Dicke model of 4 + 2 qubits

Qubits with Pauli matrices X, Y, Z form groups of N = 4 and 2, and Σₛ sums over group s. They couple to an untruncated mode through q = a + a† and yₛ = ΣₛXᵢ/√Nₛ. In units of a's quantum,
H = a†a + 0.75Σ₁Zᵢ + 2Σ₂Zᵢ + 0.2qy₁ + 0.3qy₂.
Enclose the ground energy E over all spin sectors, and ⟨q²⟩.

Bounds and percentage ranges are rounded outwards (lower ends down, upper ends up). Gaps and percentage errors come from the printed numbers.

With |A|² = A†A, a†a = |a − a†|²/4 + q²/4 − 1/2, so the commuting coordinates x = (q, y₁, y₂) have the potential xᵀKx/4, with K = [1, 0.4, 0.6; 0.4, 0, 0; 0.6, 0, 0]. The qubits' splittings are Δ = 1.5, 4. If each group were an oscillator (Holstein–Primakoff), the squared frequencies would be the eigenvalues of diag(1, 1.5, 4)(K + diag(0, 1.5, 4)), so z³ − 19.25z² + 52.57z − 28.92 = 0 and z ≈ 0.746, 2.41, 16.1. The unrounded roots estimate E as (Σ√z − 6.5)/2 − 7 ≈ −7.03621399. A product state with ⟨X⟩ = 0, 0, and each mode in its best Gaussian state, gives E ≤ −7.00000. Ritz's method on 465 permutation-symmetric states about it gives E ≤ −7.03595, a gain of C ≈ 0.0360.

From below, subtract |A|²/4 for one operator A on each mode and each qubit, as if the ground state were a Gaussian in x.
For a: A = (a − a†) + 0.949q + 0.165y₁ + 0.122y₂. Its commutator leaves (0.949 − 1)/2 = −0.0255.
For a qubit of group 1: A = −icY + 1.23(X − y₁/√4) + (0.201q + 1.218y₁ − 0.004y₂)/√4. Its own X has the weight 1.23 + (1.218 − 1.23)/4 = 1.227, so c = 1.5/1.227 ≈ 1.222494 makes the commutator supply 0.75Z. In the sum over the group, Σ(X − y/√N)² = N − y² and its cross terms cancel, so the group costs 4(c² + 1.23²)/4 ≤ 3.0074.
For a qubit of group 2: A = −icY + 2.007(X − y₂/√2) + (0.242q − 0.007y₁ + 2.002y₂)/√2. Its own X has the weight 2.007 + (2.002 − 2.007)/2 = 2.0045, so c = 4/2.0045 ≈ 1.99551, and the cost is 2(c² + 2.007²)/4 ≤ 4.00506.
Let W's rows be the linear forms in x that end each A. What is left of K is
K + diag(0, 1.23², 2.007²) − WᵀW = [0.000434, 0.000291, 0.000542; 0.000291, 0.002102, −0.001244; 0.000542, −0.001244, 0.005145].
That is positive semidefinite, with the nonzero pivots 4.3e-4, 0.0019, 0.0031, so E ≥ −0.0255 − 3.0074 − 4.00506 = −7.03796.

With more digits, and with parts of W left out:
restriction | lower bound | gap/C | time
no x in the mode's A (adiabatic) | −7.501 | 13 | 10 ms
W diagonal | −7.598 | 16 | 10 ms
no q in the qubits' A | −7.135 | 2.8 | 10 ms
no y in the mode's A | −7.052 | 0.45 | 9 ms
no restriction | −7.03607 | 0.0033 | 10 ms
The oscillator estimate is too low by 0.39% to 0.74% of C.

Re-optimized squares give H + 0.01q² ≥ −7.02518 and H − 0.01q² ≥ −7.04724. Subtracting E ≤ −7.03595 and dividing shows 1.077 ≤ ⟨q²⟩ ≤ 1.129 in the ground state, where a's vacuum has 1.

With one thing changed, and C taken afresh in each row:
change | product state's energy (⟨X⟩ = 0) | oscillator estimate | E | gap/C
mode–qubit couplings × 0.25 | −7.0000000 | −7.0021328 | [−7.0021327, −7.0021320] | 3.3e-4
× 0.5 | −7.0000000 | −7.0086272 | [−7.0086199, −7.0086139] | 7.0e-4
× 0.75 | −7.000000 | −7.019791 | [−7.019750, −7.019718] | 0.0016
× 1.5 | −7.00000 | −7.08978 | [−7.08868, −7.08784] | 0.0096
× 2 | −7.0000 | −7.1966 | [−7.1879, −7.1818] | 0.034
each N × 4 | −28.000000 | −28.036214 | [−28.036178, −28.036148] | 8.3e-4
each N × 20 | −140.0000000 | −140.0362140 | [−140.0362082, −140.0362008] | 2.0e-4